Weighted Anderson clusters for a spin-(½, 5/2, ½, ½) Heisenberg strip with four sites, one triangle and one pendant spin per cell

Each cell n ∈ ℤ has spins aₙ, bₙ, cₙ and dₙ of lengths ½, 5/2, ½ and ½ (ħ = 1), and

H = Σₙ [aₙ·bₙ + aₙ·dₙ + dₙ·aₙ₊₁ + aₙ·aₙ₊₁ + bₙ·cₙ].

Bound the ground-state energy per cell, e, by sharing each coupling among its copies in a finite cluster, equally and then optimally.

Gaps come from the printed, rounded bounds.

If the translates of K add up to H, then e is at least K's lowest level. All bounds are verified and rounded outwards. On the consecutive sites a₁, b₁, c₁, d₁, a₂ (written a₁…a₂), equal shares give

K = a₁·b₁ + a₁·d₁ + d₁·a₂ + a₁·a₂ + b₁·c₁.

For total spin 3/2, with a₁ + b₁, a₁ + b₁ + c₁ and a₁ + b₁ + c₁ + d₁ of lengths (2, 3/2, 1), (2, 3/2, 2), (2, 5/2, 2) or (3, 5/2, 2), the matrix is [[−7/2, 3√15/20, √10/40, −√14/8], [3√15/20, −19/5, √6/40, −√210/40], [√10/40, √6/40, 2/15, 7√35/60], [−√14/8, −√210/40, 7√35/60, −5/6]]. The sectors of K begin at −2.75 for total spin ½ (1 multiplet), −4.25 for 3/2 (4), −3.729 for 5/2 (6), −0.907 for 7/2 (4) and 3.25 for 9/2 (1). So e ≥ −4.25.

On d₁…a₃, equal shares give

K = a₂·b₂ + a₂·d₂ + (1/2) (d₁·a₂ + d₂·a₃) + a₂·a₃ + b₂·c₂.

The lowest sectors of K begin at −2.75 for total spin 0 (1 multiplet), −3.75 for 1 (5), −3.972 for 2 (10) and −3.959 for 3 (10). The lowest is a root of 64λ³ + 368λ² + 484λ + 127. So e ≥ −3.972.

The lowest multiplet has ⟨d₁·a₂⟩ = −0.24 and ⟨d₂·a₃⟩ = −0.75. To first order, moving part of a positive coupling to a copy with a higher mean raises the level. Optimizing and rounding gives

K = a₂·b₂ + a₂·d₂ + 0.512 d₁·a₂ + 0.488 d₂·a₃ + a₂·a₃ + b₂·c₂.

The lowest sectors of K begin at −2.75 for total spin 0, −3.738 for 1, −3.966 for 2 and −3.965 for 3. So e ≥ −3.966.

Matrix-product states of bond dimension χ give e ≤ −3.793 (χ = 2), −3.848 (χ = 4), −3.856 (χ = 8), −3.857 (χ = 16) and −3.858 (χ = 32 to 48). For 10 of the 15 clusters tried, picked by their results, the table has the lower bound with equal shares, that level's total spin, and the bound with optimized shares. A gap is the distance to −3.858 as a fraction of |e| ≈ 3.858.

cluster | spins | states | equal shares | total spin | gap | optimized | gap | time
a₁…a₂ | 5 | 96 | −4.25 | 3/2 | 10% | −4.25 | 10% | 0.01 s
a₁…b₂ | 6 | 576 | −3.954 | 3 | 2.5% | −3.954 | 2.5% | 0.03 s
d₁…b₃ | 7 | 1152 | −4.046 | ½ | 4.9% | −3.937 | 2.0% | 0.06 s
a₁…d₂ | 8 | 2304 | −4.043 | 1 | 4.8% | −3.935 | 2.0% | 0.1 s
b₁…a₃ | 8 | 2304 | −3.973 | degenerate | 3.0% | −3.966 | 2.8% | 0.07 s
c₁…b₃ | 8 | 2304 | −4.046 | degenerate | 4.9% | −3.937 | 2.0% | 0.1 s
d₁…c₃ | 8 | 2304 | −4.043 | 1 | 4.8% | −3.935 | 2.0% | 0.1 s
a₁…a₃ | 9 | 4608 | −4.056 | 5/2 | 5.1% | −3.901 | 1.1% | 0.3 s
a₁…b₃ | 10 | 27648 | −3.909 | 5 | 1.3% | −3.893 | 0.91% | 3 s
c₁…a₄ | 11 | 18432 | −3.981 | degenerate | 3.2% | −3.897 | 1.0% | 2 s

So −3.893 ≤ e ≤ −3.858. The lower bound comes from the row a₁…b₃, whose shares are listed below. The cluster b₁…a₃, which cuts a₁·b₁, a₁·d₁, a₁·a₂ on the left and a₃·b₃, a₃·d₃, a₃·a₄ on the right, leaves an optimized gap of 0.108, which is 1.4 times the 0.077 of a₁…d₂, which cuts d₀·a₁, a₀·a₁ on the left and d₂·a₃, a₂·a₃ on the right. On a₁…d₂ optimizing gains 0.108. With the rest kept equal, reweighting aₙ·bₙ alone recovers 72% of the unrounded gain; aₙ·dₙ alone, 94%; bₙ·cₙ alone, 1% (separate gains need not add up).

On a₁…b₃, the rounded shares below, listed from left to right, prove e ≥ −3.893. At the optimum, some state of the lowest level gives all copies of a term one mean. The means are uncertified.

term | copies' means at equal shares | new shares | common mean at the optimum | trial state
aₙ·bₙ | −1.65, −1.58, −1.65 | 0.17, 0.67, 0.16 | −1.643 | −1.649
aₙ·dₙ | −0.27, −0.23 | 0.37, 0.63 | −0.223 | −0.222
dₙ·aₙ₊₁ | −0.26, −0.27 | 0.64, 0.36 | −0.228 | −0.222
aₙ·aₙ₊₁ | −0.005, −0.03 | 0.5, 0.5 | −0.050 | −0.016
bₙ·cₙ | −1.75, −1.75 | 0.14, 0.86 | −1.749 | −1.748

With coupling J on bₙ·cₙ, the cluster d₁…a₃ has these rounded best shares. The upper bounds use χ ≤ 16.

J | equal-share bound | shares of dₙ·aₙ₊₁ | e ≥ | e ≤
0.25 | −2.661 | 0.507, 0.493 | −2.658 | −2.548
0.5 | −3.098 | 0.51, 0.49 | −3.093 | −2.984
1.5 | −4.847 | 0.513, 0.487 | −4.840 | −4.732
2 | −5.722 | 0.515, 0.485 | −5.715 | −5.607